Replacing the long-range repulsion in 4-pyrone by a short-range lower bound

The molecule is C₅H₄O₂, with the SMILES O=C1C=COC=C1. Its seven heavy atoms, numbered in that order, have one π orbital each, and the seven bonds are 1–2–…–7 and 2–7. The Hamiltonian is H = −t Σ hᵢⱼ + Σ εᵢnᵢ + U Σ nᵢ↑nᵢ↓ + Σ Vᵢⱼ(nᵢ − zᵢ)(nⱼ − zⱼ), where hᵢⱼ = Σσ (c†ᵢσ cⱼσ + h.c.) hops along a bond. Here t = 2.4 eV and U = 11.13 eV. The site energy εᵢ is −4 eV on oxygen 1, −12 eV on oxygen 5, and 0 elsewhere. The core charge zᵢ is 2 on atom 5, and 1 elsewhere. The geometry is idealized as flat, with bonds of 1.4 Å, regular rings and radial bonds from the rings. The last sum has each pair of atoms once. At r Å apart, Vᵢⱼ is the Mataga–Nishimoto form U/(1 + Ur/14.4) rounded to 0.01 eV, which at the shortest distances gives 5.35 eV at 1.40 Å, 3.87 eV at 2.425 Å and 3.52 eV at 2.80 Å.

E₀ is the lowest energy of this finite Pariser–Parr–Pople model with eight π electrons. How much of the repulsion can a short-range model keep, while staying below it as an operator?

Bounds are rounded outwards (lower ones down, upper ones up), and the uniform repulsion W is rounded down. Errors come from the printed numbers.

Up to one-body terms the repulsion is ½Σᵢⱼ Vᵢⱼnᵢnⱼ, with Vᵢᵢ = U. Its rows for inequivalent atoms are:
atom 1: 11.13, 5.35, 3.87, 2.88, 2.62, 2.88, 3.87
atom 2: 5.35, 11.13, 5.35, 3.87, 3.52, 3.87, 5.35
atom 3: 3.87, 5.35, 11.13, 5.35, 3.87, 3.52, 3.87
atom 4: 2.88, 3.87, 5.35, 11.13, 5.35, 3.87, 3.52
atom 5: 2.62, 3.52, 3.87, 5.35, 11.13, 5.35, 3.87

Put xᵢ = nᵢ − ρᵢ, with ρ = (1.43, 0.82, 1.01, 0.98, 1.77, 0.98, 1.01) rounded from the symmetry-averaged density of H's numerical ground state and adjusted so that Σxᵢ = 0; all eigenvalues below are on such neutral vectors. If V − W is positive semidefinite on them, dropping ½x·(V − W)x can only lower the energy. This is Onsager's argument, and it leaves the repulsion W and a one-body potential. The simpler model's ground state, tried in the full H, also gives an upper bound. A uniform on-site W can be as large as V's least eigenvalue, 4.612 eV, whose charge pattern is (0.12, −0.52, 0.39, −0.37, 0.35, −0.37, 0.39). With W = 4.61 eV, the dropped term's mean in H's numerical ground state is spread over V's eigenvectors as follows.

eigenvalue v | ⟨x²⟩ along it | ½(v − 4.61)⟨x²⟩
4.612 | 0.5603 | 0.001
5.221 | 0.4017 | 0.123
5.430 | 0.5276 | 0.216
6.777 | 0.3335 | 0.361
9.090 | 0.1206 | 0.270
10.693 | 0.1783 | 0.542

A small semidefinite program then chooses, for each of two ranges, a W that is positive semidefinite on neutral vectors and makes that mean nearly least, and V − W ⪰ 0 is checked exactly after rounding. The table has one entry of each symmetry class where some W isn't 0.

atom or pair | V | W on-site | W up to one bond
1 | 11.13 | 7.63 | 6.72
2 | 11.13 | 3.67 | 4.80
3 | 11.13 | 5.18 | 7.03
4 | 11.13 | 4.71 | 7.10
5 | 11.13 | 4.15 | 5.30
1–2 | 5.35 | 0 | 0.02
2–3 | 5.35 | 0 | 0.55
3–4 | 5.35 | 0 | 1.65
4–5 | 5.35 | 0 | 0.75

Each interacting model's energy is certified by Cholesky factorization in every spin sector, in about 0.3 s. The best determinant found gives −27.479 eV, which is 1.509 eV above the last row's upper bound. Errors are measured from that bound, as shares of this correlation energy.

W | largest eigenvalue of V − W | dropped term's mean in H's state | Σ⟨nᵢ↑nᵢ↓⟩ in the simpler model | E₀ ≥ | E₀ ≤ | lower bound's error
none (Hartree) | 10.69 | 6.405 | 2.37 | −37.197 | −26.856 | 544%
uniform on-site | 6.08 | 1.513 | 2.06 | −30.662 | −28.794 | 111%
on-site | 5.75 | 1.078 | 2.04 | −30.218 | −28.797 | 82%
up to one bond | 4.29 | 0.435 | 1.99 | −29.461 | −28.944 | 31%
all of V | 0.00 | 0.000 | 1.96 | −28.989 | −28.988 | –

Cutting V off in the fluctuations x, while keeping the one-body potential, isn't safe. Taking U alone or U and the bonds' Vᵢⱼ as W leaves least eigenvalues of −6.52 and −7.60 eV in V − W, and gives energies of about −24.717 and −29.052 eV, the first of which is above E₀.